Bottom of the lowest band, from local energies, in an orthorhombic lattice with space group Pnna

A particle in the infinite continuum has H = −∇² + V, where

V = −1.5 C₁ − 1.5 C₂ − 2 C₃
C₁ = sin x sin z
C₂ = cos y cos z
C₃ = cos x sin y sin z

The coordinates are the phases bᵢ·r of the cell's reciprocal basis, so ∇² = ∂x² + 1.5∂y² + 2∂z², with energies in units of ħ²b₁²/2m. Reciprocal vectors G = (h, j, l) have integer entries, and |G|² = h² + 1.5j² + 2l². Bound the least energy E₀, which is measured from V's mean.

Bounds and percentage ranges are rounded outwards (lower limits down, upper ones up). Percentages come from the printed numbers.

Term by term V ≥ −(1.5×1 + 1.5×1 + 2×1) = −5, and subdividing the cell proves V ≥ v = −2.51. To improve on E₀ ≥ −2.51, write H = (∇ + ∇S)†·(∇ + ∇S) + ε, with S real and periodic. Here ε = V + ∇²S − |∇S|² is the local energy of exp(−S). The first term is nonnegative and annihilates exp(−S), so min ε ≤ E₀ ≤ max ε (Barta).

Build S from C₁, C₂ and C₃. Each symmetrized wave C below has −∇²C = tC, so its coefficient in ∇Cᵢ·∇Cⱼ is that in CᵢCⱼ times (tᵢ + tⱼ − t)/2.

wave | t | size at most
C₁ | 3 | 1
C₂ | 3.5 | 1
C₃ | 4.5 | 1
C₄ = cos 2x | 4 | 1
C₅ = sin 2x sin y | 5.5 | 1
C₆ = cos 2y | 6 | 1
C₇ = cos 2z | 8 | 1
C₈ = cos 2x cos 2y | 10 | 1
C₉ = sin x cos y sin 2z | 10.5 | 1
C₁₀ = cos 2x cos 2z | 12 | 1
C₁₁ = sin 2x sin y cos 2z | 13.5 | 1
C₁₂ = cos 2y cos 2z | 14 | 1
C₁₃ = cos x sin 2y sin 2z | 15 | 1
C₁₄ = cos 2x cos 2y cos 2z | 18 | 1

C₁² = 1/4 − (1/4) C₄ − (1/4) C₇ + (1/4) C₁₀, so |∇C₁|² = 3/4 − (1/4) C₄ + (1/4) C₇ − (3/4) C₁₀
C₁C₂ = (1/2) C₉, so ∇C₁·∇C₂ = −C₉
C₁C₃ = (1/4) C₅ − (1/4) C₁₁, so ∇C₁·∇C₃ = (1/4) C₅ + (3/4) C₁₁
C₂² = 1/4 + (1/4) C₆ + (1/4) C₇ + (1/4) C₁₂, so |∇C₂|² = 7/8 + (1/8) C₆ − (1/8) C₇ − (7/8) C₁₂
C₂C₃ = (1/4) C₁₃, so ∇C₂·∇C₃ = −(7/8) C₁₃
C₃² = 1/8 + (1/8) C₄ − (1/8) C₆ − (1/8) C₇ − (1/8) C₈ − (1/8) C₁₀ + (1/8) C₁₂ + (1/8) C₁₄, so |∇C₃|² = 9/16 + (5/16) C₄ − (3/16) C₆ − (1/16) C₇ + (1/16) C₈ + (3/16) C₁₀ − (5/16) C₁₂ − (9/16) C₁₄

For S = s₁C₁ + s₂C₂ + s₃C₃, ε has mean −0.75 s₁² − 0.875 s₂² − 0.5625 s₃², and its terms include C₁ times −1.5 − 3 s₁, C₂ times −1.5 − 3.5 s₂ and C₃ times −2 − 4.5 s₃.

The coefficients −0.5, −3/7 and −4/9 would make ∇²S cancel V. Tuned for a term-by-term estimate, S = −0.42 C₁ − 0.42 C₂ − 0.44 C₃ gives
ε = −0.39555 − 0.24 C₁ − 0.03 C₂ − 0.02 C₃ − 0.0164 C₄ − 0.0924 C₅ + 0.01425 C₆ − 0.00995 C₇ − 0.0121 C₈ + 0.3528 C₉ + 0.096 C₁₀ − 0.2772 C₁₁ + 0.21485 C₁₂ + 0.3234 C₁₃ + 0.1089 C₁₄.
The waves add up to at most 1.8083 in size, so E₀ ≥ −2.204.

Tuned for the true minimum, S = −0.31 C₁ − 0.3 C₂ − 0.38 C₃ gives
ε = −0.23205 − 0.57 C₁ − 0.45 C₂ − 0.29 C₃ − 0.0211 C₄ − 0.0589 C₅ + 0.015825 C₆ − 0.00375 C₇ − 0.009025 C₈ + 0.186 C₉ + 0.045 C₁₀ − 0.1767 C₁₁ + 0.123875 C₁₂ + 0.1995 C₁₃ + 0.081225 C₁₄.
At (π/2, 0, π/2), ε ≈ −0.750, and subdivision proves −0.768 ≤ ε ≤ 0.73 everywhere.

Since min ε is concave in S, it can be maximized numerically, and then proved by subdivision. The listed waves join S in order of their terms' sizes in the last ε above. The shortfall is measured from the upper end of −0.4252 ≤ E₀ ≤ −0.4251, which Ritz's method and a Schur complement give in 561 fully symmetric functions (the ground state is positive, so it has that symmetry).

waves in S | rounded coefficients of C₁, C₂, C₃ | E₀ ≥ | relative shortfall | time
C₁, C₂ and C₃ | −0.31, −0.30, −0.38 | −0.768 | 81% | 0.2 s
+ C₉, C₁₃ | −0.31, −0.29, −0.38 | −0.765 | 80% (little gain) | 0.7 s
+ C₁₁, C₁₂, C₁₄ | −0.40, −0.36, −0.44 | −0.575 | 35% | 1.9 s
+ C₄, C₅, C₆, C₇, C₈, C₁₀ | −0.45, −0.38, −0.41 | −0.490 | 15% | 0.6 s
+ 14 more from the previous row's ε | −0.47, −0.40, −0.43 | −0.441 | 3.7% | 0.98 s

Add one wave to C₁, C₂ and C₃ and optimize again, for six of the eleven others. C₅ with a rounded coefficient of −0.023 gives E₀ ≥ −0.675 (removing 27% of the shortfall), C₁₁ with −0.011 gives −0.699 (20%) and C₁₂ with 0.0054 gives −0.732 (10%). C₉, C₁₃ and C₁₄ each remove little or nothing.

Second-order perturbation theory gives −1.5²×(1/4)/3 − 1.5²×(1/4)/3.5 − 2²×(1/8)/4.5 ≈ −0.45933, which is provably too low, by 8.0% to 8.1% of |E₀|.